A sum of squares for the XXZ model on two triangles that share a side

Each site has a spin ½ with Pauli matrices X, Y, Z, and a string is a product of these. Enclose the lowest eigenvalue E₀ of
  H = X₁X₂ + Y₁Y₂ + X₁X₃ + Y₁Y₃ + X₂X₃ + Y₂Y₃ + X₂X₄ + Y₂Y₄ + X₃X₄ + Y₃Y₄ + Z₁Z₂ + Z₁Z₃ + Z₂Z₃ + Z₂Z₄ + Z₃Z₄

Bounds are rounded outwards (lower ones down, upper ones up). Percentages come from the rounded numbers as printed.

Giving each term its own lowest eigenvalue, E₀ ≥ −15. The aim is to write the energy as a constant plus squares A†A, whose means cannot be negative. H is unchanged by the site permutations (1 4) and (2 3). Average the ground state over the group that these generate, and write ≃ between operators that then have equal means. Then H ≃ 4X₁X₂ + 4Y₁Y₂ + X₂X₃ + Y₂Y₃ + 4Z₁Z₂ + Z₂Z₃. In A†A, two strings with real coefficients leave a cross term only if they commute, and a relative factor i reverses that. Take
  A₁ = 10 + 9Y₂Y₃ − 5Y₂Y₄ + 9Y₃Y₄ + 6Z₁Z₂ + 10Z₁Z₃ + 5Z₂Z₄ − 3Z₃Z₄ − 5iX₁Y₂Z₃ − 9iX₁Z₂Y₃
    A₁†A₁ = 563 + 90Y₂Y₃ + 62Y₂Y₄ + 90Y₃Y₄ + 120Z₁Z₂ + 200Z₁Z₃ + 100Z₂Z₄ − 60Z₃Z₄ + 90X₁X₃ + 162X₁X₂ − 100Z₁Y₂Z₃Y₄ + 50X₂X₄ − 90X₁X₂Y₃Y₄ + 108Z₁Z₂Y₃Y₄ + 54X₃X₄ + 90X₁Y₂X₃Y₄ + 90Z₂Z₃ + 64Z₁Z₂Z₃Z₄ + 108Y₁Y₃ + 100Y₁Y₂ − 50X₁X₂Z₃Z₄ + 54X₁Z₂X₃Z₄ + 90X₂X₃ ≃ 563 + 90Y₂Y₃ + 360Y₁Y₂ + 360Z₁Z₂ + 356X₁X₂ + 8Y₁Y₂Z₃Z₄ + 90Z₂Z₃ + 64Z₁Z₂Z₃Z₄ + 4Z₁Z₂X₃X₄ + 90X₂X₃
Let W = A₁†A₁, and compare it with the energy term by term:
operator | coefficient in W | in 90H
X₁X₂ | 356 | 360
Y₁Y₂ | 360 | 360
X₂X₃ | 90 | 90
Y₂Y₃ | 90 | 90
Z₁Z₂ | 360 | 360
Z₂Z₃ | 90 | 90
Y₁Y₂Z₃Z₄ | 8 | 0
Z₁Z₂Z₃Z₄ | 64 | 0
Z₁Z₂X₃X₄ | 4 | 0
1 | 563 | 0
So 90H ≃ W − 563 + 4X₁X₂ − 8Y₁Y₂Z₃Z₄ − 64Z₁Z₂Z₃Z₄ − 4Z₁Z₂X₃X₄. As ⟨W⟩ ≥ 0 and no string's mean exceeds 1 in size, E₀ ≥ (−563 − 4 − 8 − 64 − 4)/90 = −643/90 ≥ −7.1445.

For an upper bound, start from the state with X₁X₂ = Y₁Y₂ = Z₃Z₄ = Y₃Y₄ = −1. With c = cos θ and s = sin θ, U = exp(iθG/2) has U†PU = cP + i·sPG if P anticommutes with G. Apply U in turn for
  G = Z₁X₃Y₄, c₁ = 24/25, s₁ = −7/25
  G = X₁Z₂Y₃, c₂ = 12/13, s₂ = 5/13
  G = X₁Z₃Y₄, c₃ = 12/13, s₃ = 5/13
Only products of the fixed strings have nonzero means in the starting state, so ⟨X₁X₂⟩ = ⟨X₃X₄⟩ = −c₁c₂ = −288/325, ⟨Y₁Y₂⟩ = ⟨Y₃Y₄⟩ = −c₁c₃ − s₁s₂s₃ = −3569/4225, ⟨X₁X₃⟩ = ⟨X₂X₄⟩ = s₁s₂c₃ − c₁s₃ = −396/845, ⟨Y₁Y₃⟩ = ⟨Y₂Y₄⟩ = −s₂ = −5/13, ⟨X₂X₃⟩ = c₂s₃ = 60/169, ⟨Y₂Y₃⟩ = c₁s₂c₃ + s₁s₃ = 197/845, ⟨Z₁Z₂⟩ = ⟨Z₃Z₄⟩ = −c₂c₃ = −144/169, ⟨Z₁Z₃⟩ = ⟨Z₂Z₄⟩ = s₁c₃ − c₁s₂s₃ = −1692/4225, ⟨Z₂Z₃⟩ = −s₁c₂ = 84/325. This gives ⟨H⟩ = −288/325 − 3569/4225 − 396/845 − 5/13 + 60/169 + 197/845 − 396/845 − 5/13 − 288/325 − 3569/4225 − 144/169 − 1692/4225 + 84/325 − 1692/4225 − 144/169 ≤ −6.8267.

Hence −7.1445 ≤ E₀ ≤ −6.8267, a gap of 4.7% of the trial energy's depth below the spectrum's mean (at 0). Numerically (uncertified) E₀ ≈ −7.0000, so the upper bound has 55% of the slack.